Free energy of the spin-½ anisotropic XY antiferromagnet in a field on the medial martini lattice with two types of bond at T = 6

The infinite medial martini lattice has sites A to F in each cell (x,y). With a bare letter meaning cell 0, the bonds of type 1 are the translates of A–B, A–C, A–E(1,−1), A–F(0,−1), B–E, C–F, D–E, D–F and E–F(−1,0); those of type 2 are the translates of B–C, B–D and C–D. Each site has Pauli matrices X, Y, Z, and H is the sum of 2 XᵢXⱼ + YᵢYⱼ over bonds of type 1, XᵢXⱼ + (1/2) YᵢYⱼ over bonds of type 2 and −2 Zᵢ over sites. Bound f = −T ln tr e^(−H/T) per site.

Bounds are rounded outwards (lower ones down, upper ones up). Gaps and their scale Δ come from the printed numbers, and Δ is rounded up.

Cover the lattice with copies of a tile of N sites. The product of their Gibbs states gives Nf ≤ −T ln tr e^(−H_tile/T) + ⟨cut bonds⟩ (Gibbs–Bogoliubov).

The tile 1 = A, 2 = B, 3 = C, 4 = D, 5 = E, 6 = F has the trace e^(2.21) + e^(2.19) + e^(2.06) + 2e^(2.02) + 2e^(1.78) + … ≈ 127.586, and the cut bonds average zero, so f ≤ −4.8487.

Now order the sites by y, then x, then letter. Give each a shield, a few earlier sites, and let h be its bonds to earlier sites plus its field. By strong subadditivity, f is at least the mean over sites of ⟨h⟩ − T[S(site and shield) − S(shield)]. Each term alone is at least −T ln λmax(R), where R is e^(−h/T) traced over the site.
A has the earlier neighbours E(1,−1), F(0,−1), and R has eigenvalues 2.112, 2.229, 2.588, 2.705. Its shield then grows by F(−1,0), E(2,−1).
B has the earlier neighbour A, and R has eigenvalues 2.244, 2.269. Its shield then grows by F(−1,0), E(2,−1), F(1,−1).
C has the earlier neighbours B, A, and R has eigenvalues 2.148, 2.205, 2.383, 2.440. Its shield then grows by F(−1,0), E(2,−1).
D has the earlier neighbours C, B, and R has eigenvalues 2.112, 2.140, 2.227, 2.255. Its shield then grows by F(−1,0), E(2,−1).
E has the earlier neighbours D, B, F(−1,0), and R has eigenvalues 2.244 (×2), 2.269 (×2), 2.396, 2.457, 3.330, 3.341. Its shield then grows by E(−1,0).
F has the earlier neighbours D, C, and R has eigenvalues 2.112, 2.229, 2.588, 2.705. Its shield then grows by E(2,−1), F(1,−1).
So −ln(2.705 × 2.269 × 2.440 × 2.255 × 3.341 × 2.705) gives f ≥ −5.73. The Markov entropy decomposition instead minimizes that mean over density matrices that agree wherever their images under H's symmetries overlap, with shields grown to k sites. Its gap to the best tiling's f ≤ −4.8487 is given relative to Δ = 0.845, the most that the best lower bound lets f lie below −T ln 2.
k | unknown averages | f ≥ | gap/Δ | time
1 | 70 | −5.0320 | 22% | 0.2 s
2 | 80 | −5.0297 | 21% | 0.1 s
3 | 280 | −5.0043 | 18% | 0.3 s
4 | 1274 | −5.0038 | 18% | 3 s

These are some uncertified averages in the density matrices that attain those bounds.
average | k = 1 | k = 2 | k = 4
⟨XX⟩ on A, B | −0.256 | −0.257 | −0.254
⟨YY⟩ on A, B | −0.133 | −0.131 | −0.130
⟨XX⟩ on A, E(1,−1) | −0.233 | −0.232 | −0.210
⟨YY⟩ on A, E(1,−1) | −0.124 | −0.121 | −0.117
⟨XX⟩ on B, C | −0.053 | −0.054 | −0.055
⟨YY⟩ on B, C | −0.042 | −0.043 | −0.044
⟨Z⟩ on A | 0.264 | 0.265 | 0.267
⟨Z⟩ on B | 0.286 | 0.286 | 0.287
⟨XX⟩ on B, F(−1,0) | 0.346 | 0.081 | 0.059

With translations as the only lattice symmetry, k = 2 gives −5.0507. For comparison, the high-temperature series −T ln 2 − (97/16)T⁻¹ + (63/16)T⁻² + (8417/384)T⁻³ is no bound. It is set beside the bounds on f here.
T | k = 2 ≥ | tiles ≤ | series
24 | −16.893 | −16.830 | −16.880
12 | −8.808 | −8.695 | −8.783
6 | −5.030 | −4.848 | −4.958
3 | −3.444 | −3.196 | −2.851
3/2 | −2.875 | −2.564 | 3.163